Ground state of 6 logarithmic charges on the interval (−1, 1) beside 3 fixed charges

6 classical unit charges move on the interval (−1, 1), with the pair energy −ln|x − x′|. Each also has the energy U(x) = −(1/2) ln|x + 1| − 5 ln|x| − 5 ln|x − 1|, from a charge 1/2 fixed at −1, a charge 5 fixed at 0 and a charge 5 fixed at 1. Find the lowest energy E₀, and how many charges lie on each side of 0.

Bounds, including the cost of any other n, are rounded outwards (lower ones down, upper ones up). Gaps come from the printed bounds.

With the order fixed, and the number n of charges left of 0, every term is convex, so the energy lies above its tangent plane and a stationary point is that sector's minimum. Following Stieltjes, let y = Π(x − x_i). The force on x_i from the other mobile charges is y″/(2y′), and must equal U′ = −(1/2)/(x + 1) − 5/x − 5/(x − 1). So (x³ − x)y″ + (21x² + 9x − 10)y′ vanishes at all 6 zeros of y, and is a multiple of y. The leading power fixes the factor as 156x + λ, with λ still free.

Moving 156xy to the left leaves a tridiagonal eigenvalue problem for λ:
1 ↦ −156x
x ↦ −135x² + 9x − 10
x² ↦ −112x³ + 18x² − 22x
x³ ↦ −87x⁴ + 27x³ − 36x²
x⁴ ↦ −60x⁵ + 36x⁴ − 52x³
x⁵ ↦ −31x⁶ + 45x⁵ − 70x⁴
x⁶ ↦ 54x⁶ − 90x⁵
The leading minors of λ minus this matrix, by the three-term recursion, are
λ
λ² − 9λ − 1560
λ³ − 27λ² − 4368λ + 28080
λ⁴ − 54λ³ − 7671λ² + 182304λ + 5531760
λ⁵ − 90λ⁴ − 10251λ³ + 580608λ² + 18729648λ − 326177280
λ⁶ − 135λ⁵ − 10401λ⁴ + 1268703λ³ + 24820488λ² − 1934688240λ − 8555414400
λ⁷ − 189λ⁶ − 5901λ⁵ + 2081457λ⁴ − 15089184λ³ − 4894890912λ² + 43662032640λ + 1372026988800

The last has 7 real roots. Each gives a y with a different n, as isolating its zeros in interval arithmetic shows, so every sector is covered. Σx and E use the unrounded zeros.
λ | Σx | zeros | n | E, at least
−86.723 | −4.539 | −0.989, −0.941, −0.858, −0.741, −0.594, −0.417 | 6 | 21.7714
−50.126 | −3.359 | −0.987, −0.932, −0.833, −0.693, −0.51, 0.596 | 5 | 18.867660
−13.488 | −2.177 | −0.984, −0.917, −0.797, −0.617, 0.466, 0.672 | 4 | 20.0925
24.033 | −0.967 | −0.98, −0.895, −0.733, 0.37, 0.551, 0.72 | 3 | 25.3745
63.132 | 0.295 | −0.973, −0.851, 0.298, 0.456, 0.609, 0.755 | 2 | 34.8405
104.304 | 1.623 | −0.956, 0.243, 0.381, 0.518, 0.653, 0.783 | 1 | 48.7869
147.868 | 3.028 | 0.202, 0.321, 0.444, 0.567, 0.689, 0.806 | 0 | 67.7416
Each sector attains its E, so 18.867660 ≤ E₀ ≤ 18.867661, with n = 5. Any other n costs at least 1.2 more. For n = 5, y ≈ x⁶ + 3.359x⁵ + 3.825x⁴ + 1.084x³ − 1.029x² − 0.8086x − 0.1613.

Cluster bounds, for comparison. Averaging over all subsets of m charges, E is 30/(m(m − 1)) times the mean energy of a subset in the weaker field tU, with t = (m − 1)/5. The same equation gives a subset's minimum. The last column is the gap per pair, relative to the unit coupling.
m | t | best positions | minimum | factor | lower bound | gap
2 | 1/5 | −0.955, 0.586 | 0.62353 | 15 | 9.352 | 63%
3 | 2/5 | −0.974, −0.722, 0.592 | 2.64821 | 5 | 13.241 | 38%
4 | 3/5 | −0.981, −0.854, −0.611, 0.594 | 6.31363 | 5/2 | 15.784 | 21%
5 | 4/5 | −0.985, −0.906, −0.76, −0.549, 0.595 | 11.70615 | 3/2 | 17.559 | 8.7%